Electron capture from Li²⁺ (n = 3) into Si¹³⁺ (n = 10)

An electron in ℝ³ has H = −½Δ − 14/r_A − 3/r_B in atomic units, with A and B fixed R apart. In ξ = (r_A+r_B)/R and η = (r_B−r_A)/R, the level 11nπ of SiLi¹⁶⁺ has axial angular momentum m = 1, no node in ξ and 9 nodes in η, and 12oπ has one more in η (the names are those of the united atom). How close do their energies E come for 17 ≤ R ≤ 25?

Bounds are rounded outwards (lower ones down, upper ones up). Percentages and the tables' bounds on the gap come from the printed numbers.

A's n = 10 parabolic state with n₁ = 0, n₂ = 8 has E ≈ −49/50 − 3/R − 180/(7R²) − 218.1/R³, and B's n = 3 state with n₂ = 1 has E ≈ −1/2 − 14/R − 21/R² + 14/R³. To order 1/R these uncertified curves meet at 11/(12/25) = 22.9, and with all their terms at 21.4. Their combinations have 8 + 1 = 9 or 10 nodes in η.

With E = −2p²/R², 2r_Ar_B(H−E) is the sum of X = −∂(ξ²−1)∂ + 1/(ξ²−1) + p²(ξ²−1) − 17Rξ on ξ > 1 and Y = −∂(1−η²)∂ + 1/(1−η²) + p²(1−η²) − 11Rη on |η| < 1. Both levels use X's lowest eigenvalue α, with Y's tenth or eleventh β. Those never coincide, so 11nπ and 12oπ can't cross. As α + β grows with p and vanishes at a level, the level is above a trial energy exactly when α + β > 0 there. On Laguerre and Legendre series, X and Y are diagonal plus a sum of squares. Dropping the squares beyond a cut gives exact floors under α and β, and zeroing the coefficients beyond it gives ceilings.
At R = 21.7 and p = 16.9, 11nπ has α ≤ −324.5 and β ≤ 323.2, so α + β ≤ −1.3, and 12oπ has α ≥ −325 and β ≥ 327, so α + β ≥ 2. In Y, 285.6(1−η²) − 238.7η crests at η = −0.42 with the value 335.5, 12.3 above 11nπ's β ≈ 323.2, so the electron has to tunnel from B to A.

At 21.7, cuts at N Laguerre and L Legendre terms give:
N | L | 11nπ | 12oπ | apart by at least | time
2 | 16 | [−3.41, −1.15] | [−2.56, −1.03] | overlap | 20 ms
2 | 18 | [−2.08, −1.19] | [−1.81, −1.09] | overlap | 20 ms
3 | 20 | [−1.74, −1.20] | [−1.51, −1.14] | overlap | 20 ms
3 | 23 | [−1.252, −1.212] | [−1.204, −1.190] | 0.008 | 20 ms
3 | 26 | [−1.2230, −1.2194] | [−1.1991, −1.1960] | 0.0203 | 20 ms
4 | 29 | [−1.2200, −1.2199] | [−1.1964, −1.1963] | 0.0235 | 30 ms

From 17 to 25 the two trade places. The last column has each one's probability (uncertified) of being on B's side of the crest in Y's potential.
R | 11nπ | 12oπ | gap ≤ | on B
17 | [−1.42, −1.41] | [−1.30, −1.29] | 0.13 | 0.69, 0.29
19 | [−1.325, −1.324] | [−1.256, −1.255] | 0.070 | 0.70, 0.30
20.5 | [−1.261, −1.260] | [−1.226, −1.225] | 0.036 | 0.57, 0.41
21.7 | [−1.21993, −1.21992] | [−1.19636, −1.19635] | 0.0236 | 0.22, 0.74
22.5 | [−1.202, −1.201] | [−1.173, −1.172] | 0.030 | 0.06, 0.91
25 | [−1.165, −1.164] | [−1.101, −1.100] | 0.065 | <0.01, 0.98

A table says nothing between its rows, but the product RE falls as R grows, by the virial theorem. So on a stretch [x, y] the gap is at least (y × 12oπ's floor at y − x × 11nπ's ceiling at x)/y. For instance,
on [23.9, 25], (23.9×1.178 − 25×1.101)/25 ≥ 0.0251;
on [23.15, 23.9], (23.15×1.19 − 23.9×1.131)/23.9 ≥ 0.0216;
on [22.65, 23.15], (22.65×1.198 − 23.15×1.153)/23.15 ≥ 0.0191;
on [21.77, 22.01], (21.77×1.218 − 22.01×1.1876)/22.01 ≥ 0.0171;
on [21.54, 21.77], (21.54×1.2243 − 21.77×1.1945)/21.77 ≥ 0.0168;
on [21.3, 21.54], (21.3×1.2316 − 21.54×1.2007)/21.54 ≥ 0.0171;
on [17.1, 18.9], (17.1×1.413 − 18.9×1.258)/18.9 ≥ 0.0204;
on [17, 17.1], (17×1.41 − 17.1×1.29)/17.1 ≥ 0.111.
14 stretches prove a gap of at least 0.0150, 32 stretches (1.1 s) prove 0.0220, and 66 stretches (2.2 s) prove 0.0232. So the least gap is in [0.0232, 0.0236], which fixes it to 1.7%; its top end is 4.7% of Li²⁺'s n = 3 binding energy.

The slopes of the two series differ by 11/R² − 9.43/R³ − 696/R⁴ = 0.0193 at R = 21.7. With that, Landau–Zener theory (no bound) gives even odds of capture in one passage at the radial speed π(0.0236)²/(2 ln 2 × 0.0193) = 0.065.